A Jastrow factor for the transverse-field Ising model on the complete bipartite graph of 2 + 3 sites

Each site has a spin ½ with Pauli matrices X, Y, Z, and a string is a product of these. Enclose the lowest eigenvalue E₀ of
  (a) H = 4Z₁Z₃ + Z₁Z₄ + Z₁Z₅ + Z₂Z₃ + 4Z₂Z₄ + Z₂Z₅ − 2X₁ − 2X₂ − 4X₃ − 4X₄ − 2X₅
  (b) H = −Z₁Z₃ − Z₁Z₄ − Z₁Z₅ − Z₂Z₃ − Z₂Z₄ − Z₂Z₅ − 4X₁ − 4X₂ − 4X₃ − 4X₄ − 4X₅

Bounds are rounded outwards (lower ones down, upper ones up). Percentages come from the rounded numbers as printed.

(a) Call a bond broken if its ZZ term is positive, and let ψ be the product of a factor x for each broken bond. No off-diagonal element of H is positive, so the least value of Hψ/ψ is a lower bound (Barta). Flipping a spin multiplies ψ by x for each of its bonds that breaks, and by 1/x for each that heals. Divide the size of each ZZ coupling into shares for its first and second site. Then Hψ/ψ is a sum over sites of a field term, the coefficient of X times those factors, and a bond term, the shares of the broken bonds minus those of the others. Each site can be minimized separately. Take
bond | x | shares of its two sites
1–3 | 3/5 | 7/4, 9/4
1–4 | 6/7 | 1/4, 3/4
1–5 | 3/4 | 1/2, 1/2
2–3 | 6/7 | 1/4, 3/4
2–4 | 3/5 | 7/4, 9/4
2–5 | 3/4 | 1/4, 3/4
Each line names a site's bonds, and gives its field term plus its bond term for every pattern, in binary order with 1 for broken (00, 01, 10, 11 for two bonds):
  site 1 (1–3, 1–4, 1–5), x = (3/5, 6/7, 3/4), shares (7/4, 1/4, 1/2): −27/35 − 5/2, −48/35 − 3/2, −21/20 − 2, −28/15 − 1, −15/7 + 1, −80/21 + 2, −35/12 + 3/2, −140/27 + 5/2; least −229/70
  site 2 (2–3, 2–4, 2–5), x = (6/7, 3/5, 3/4), shares (1/4, 7/4, 1/4): −27/35 − 9/4, −48/35 − 7/4, −15/7 + 5/4, −80/21 + 7/4, −21/20 − 7/4, −28/15 − 5/4, −35/12 + 7/4, −140/27 + 9/4; least −437/140
  site 3 (1–3, 2–3), x = (3/5, 6/7), shares (9/4, 3/4): −72/35 − 3, −14/5 − 3/2, −40/7 + 3/2, −70/9 + 3; least −177/35
  site 4 (1–4, 2–4), x = (6/7, 3/5), shares (3/4, 9/4): −72/35 − 3, −40/7 + 3/2, −14/5 − 3/2, −70/9 + 3; least −177/35
  site 5 (1–5, 2–5), x = (3/4, 3/4), shares (1/2, 3/4): −9/8 − 5/4, −2 + 1/4, −2 − 1/4, −32/9 + 5/4; least −19/8
So E₀ ≥ −229/70 − 437/140 − 177/35 − 177/35 − 19/8 = −5287/280 ≥ −18.8822.

For an upper bound, take these blocks side by side (unnormalized, with Z = 1 on ↑):
  2|↑↑⟩ + 5|↑↓⟩ + |↓↑⟩ + |↓↓⟩ on sites 1 and 3, with ⟨X₁⟩ = 14/31, ⟨Z₁⟩ = 27/31, ⟨X₃⟩ = 22/31, ⟨Z₃⟩ = ⟨Z₁Z₃⟩ = −21/31
  2|↑↑⟩ + 5|↑↓⟩ + |↓↑⟩ + |↓↓⟩ on sites 2 and 4, with ⟨X₂⟩ = 14/31, ⟨Z₂⟩ = 27/31, ⟨X₄⟩ = 22/31, ⟨Z₄⟩ = ⟨Z₂Z₄⟩ = −21/31
  |↑⟩ + 2|↓⟩ on site 5, with ⟨X₅⟩ = 4/5, ⟨Z₅⟩ = −3/5
A term's mean is the product of its parts' means in the blocks. This gives ⟨H⟩ = 4·(−21/31) + (27/31)·(−21/31) + (27/31)·(−3/5) + (27/31)·(−21/31) + 4·(−21/31) + (27/31)·(−3/5) − 2·(14/31) − 2·(14/31) − 4·(22/31) − 4·(22/31) − 2·(4/5) ≤ −16.7284.

Hence −18.8822 ≤ E₀ ≤ −16.7284, a gap of 13% of the trial energy's depth below the spectrum's mean (at 0). Numerically (uncertified) E₀ ≈ −17.2813, so the lower bound has 74% of the slack.

(b) Take
bond | x | shares of its two sites
1–3 | 7/8 | 1/2, 1/2
1–4 | 7/8 | 1/2, 1/2
1–5 | 7/8 | 1/2, 1/2
2–3 | 7/8 | 1/2, 1/2
2–4 | 7/8 | 1/2, 1/2
2–5 | 7/8 | 1/2, 1/2
The site terms are
  sites 1 (1–3, 1–4, 1–5) and 2 (2–3, 2–4, 2–5), x = (7/8, 7/8, 7/8), shares (1/2, 1/2, 1/2): −343/128 − 3/2, −7/2 − 1/2, −7/2 − 1/2, −32/7 + 1/2, −7/2 − 1/2, −32/7 + 1/2, −32/7 + 1/2, −2048/343 + 3/2; least −3067/686
  sites 3 (1–3, 2–3), 4 (1–4, 2–4) and 5 (1–5, 2–5), x = (7/8, 7/8), shares (1/2, 1/2): −49/16 − 1, −4, −4, −256/49 + 1; least −207/49
So E₀ ≥ −3067/686 − 3067/686 − 207/49 − 207/49 − 207/49 = −7414/343 ≥ −21.6152.

For an upper bound, take these blocks side by side:
  |↑↑⟩ + |↑↓⟩ + |↓↑⟩ + |↓↓⟩ on sites 1 and 5, with ⟨X₁⟩ = ⟨X₅⟩ = 1, ⟨Z₁⟩ = ⟨Z₅⟩ = ⟨Z₁Z₅⟩ = 0
  7|↑↑↑⟩ + 6|↑↑↓⟩ + 6|↑↓↑⟩ + 5|↑↓↓⟩ + 5|↓↑↑⟩ + 6|↓↑↓⟩ + 6|↓↓↑⟩ + 7|↓↓↓⟩ on sites 2, 3 and 4, with ⟨X₂⟩ = 71/73, ⟨Z₂⟩ = ⟨Z₃⟩ = ⟨Z₄⟩ = 0, ⟨X₃⟩ = ⟨X₄⟩ = 72/73, ⟨Z₂Z₃⟩ = ⟨Z₂Z₄⟩ = 12/73
This gives ⟨H⟩ = −12/73 − 12/73 − 4 − 4·(71/73) − 4·(72/73) − 4·(72/73) − 4 = −1468/73 ≤ −20.1095.

Hence −21.6152 ≤ E₀ ≤ −20.1095, a gap of 7.5% of the trial energy's depth below the spectrum's mean (at 0). Numerically E₀ ≈ −20.3927, so the lower bound has 81% of the slack.